Quantum Max Cut on an elongated pentagonal pyramid

On 11 qubits, hᵢⱼ = (1 − SWAPᵢⱼ)/2 projects on a singlet. Bound the top eigenvalue λ of Σ hᵢⱼ over the 20 edges 1–2, 1–5, 1–6, 1–11, 2–3, 2–7, 2–11, 3–4, 3–8, 3–11, 4–5, 4–9, 4–11, 5–10, 5–11, 6–7, 6–10, 7–8, 8–9, 9–10.

Bounds are rounded outwards (lower ones down, upper ones up). Percentages come from the printed bounds, and the share of λ that the matching achieves is rounded down.

Any state's score bounds λ from below. A maximum cut, {1,3,7,9,10,11} | {2,4,5,6,8}, misses 1–11, 3–11, 4–5, 9–10, and scores 16/2 as a product state. Singlets on the matching 1–11, 2–7, 3–8, 4–9, 5–10 leave 1/4 on the other edges, and score 5 + 15/4 = 8.75.

From above, a star of d edges has Σh ≤ (d+1)/2, so the positive parts of 2⟨h⟩ − 1 form a fractional matching. Its dual, yᵢ + yⱼ ≥ 1 with y = 1/2 on every vertex, gives λ ≤ (20 + 5.5)/2 = 12.75.

Squares of Hermitian operators are nonnegative, and expand by h² = h and {hᵢⱼ, hᵢₖ} = (hᵢⱼ + hᵢₖ − hⱼₖ)/2. Images are under the 10 symmetries generated by (2 5)(3 4)(7 10)(8 9) and (1 2 3 4 5)(6 7 8 9 10).
  (5 − 2(h₁,₂ + h₁,₅ + h₁,₆) − 3h₁,₁₁)² = 25 − 9(h₁,₂ + h₁,₅ + h₁,₆) − 12h₁,₁₁ − 2(h₂,₅ + h₂,₆ + h₅,₆) − 3(h₂,₁₁ + h₅,₁₁ + h₆,₁₁), weight 2, 5 images
  (2 − (h₁,₆ + h₆,₇ + h₆,₁₀))² = 4 − 2(h₁,₆ + h₆,₇ + h₆,₁₀) − 0.5(h₁,₇ + h₁,₁₀ + h₇,₁₀), weight 9, 5 images
The weighted sum is ≥ 0, with constant 5×2×25 + 5×9×4 = 430. Dropping non-edges, each coefficient of −h should reach 36:
  1–2, 1–5, 2–3, 3–4, 4–5: 2×2×9 = 36
  1–6, 2–7, 3–8, 4–9, 5–10: 2×9 + 9×2 = 36
  1–11, 2–11, 3–11, 4–11, 5–11: 2×12 + 2×2×3 = 36
  6–7, 6–10, 7–8, 8–9, 9–10: 2×9×2 = 36
So λ ≤ 430/36 < 11.9445.

Diagonalization certifies 10.84747 ≤ λ ≤ 10.84748. Measured from the lower end, the stars are 18% off and these squares 10%. At level k of a hierarchy, a semidefinite program finds the best sum of squares of degree-k polynomials in Paulis or swaps:
  Pauli level 1 (9 moments): λ ≤ 15.2425, 41% off
  swap level 1 (123 moments): λ ≤ 11.2471, 3.7% off
  Pauli level 2 (123 moments, 0.1 s): λ ≤ 11.0679, 2.0% off
  swap level 1 plus products of two edges (631 moments, 1 s): λ ≤ 10.84809, 0.0057% off

Uncertified ⟨h⟩ at swap level 1 (in brackets, the top eigenstate), for one edge of each symmetry class: 0.54 (0.55) on 1–2, 0.70 (0.74) on 1–6, 0.41 (0.34) on 1–11, 0.60 (0.55) on 6–7. The relaxation puts 17.812 on the 55 pairs within {1…11}, where a total spin ≥ 1/2 allows (11 − 1)(11 + 3)/8 = 17.5. That constraint alone gives 11.0921, closing 39% of the gap.

Total spin 11/2 scores 0. For each lower total spin S, the top eigenvalue, and its bound from swap level 1 with ⟨hS²⟩ = S(S+1)⟨h⟩ imposed:
  S = 9/2, irrep [10,1], dimension 11 − 1 = 10: x/2 ≈ 3.118, where x² − 8x + 11 = 0; bound 3.348
  S = 7/2, irrep [9,2], dimension 55 − 11 = 44: 5.858; bound 6.310
  S = 5/2, irrep [8,3], dimension 165 − 55 = 110: 8.111; bound 8.592
  S = 3/2, irrep [7,4], dimension 330 − 165 = 165: 9.666; bound 10.165
  S = 1/2, irrep [6,5], dimension 462 − 330 = 132: 10.847; bound 11.093
Only S = 1/2 has a bound reaching λ.

By the printed squares alone, the matching achieves 8.75/11.9445 ≥ 73.2% of λ.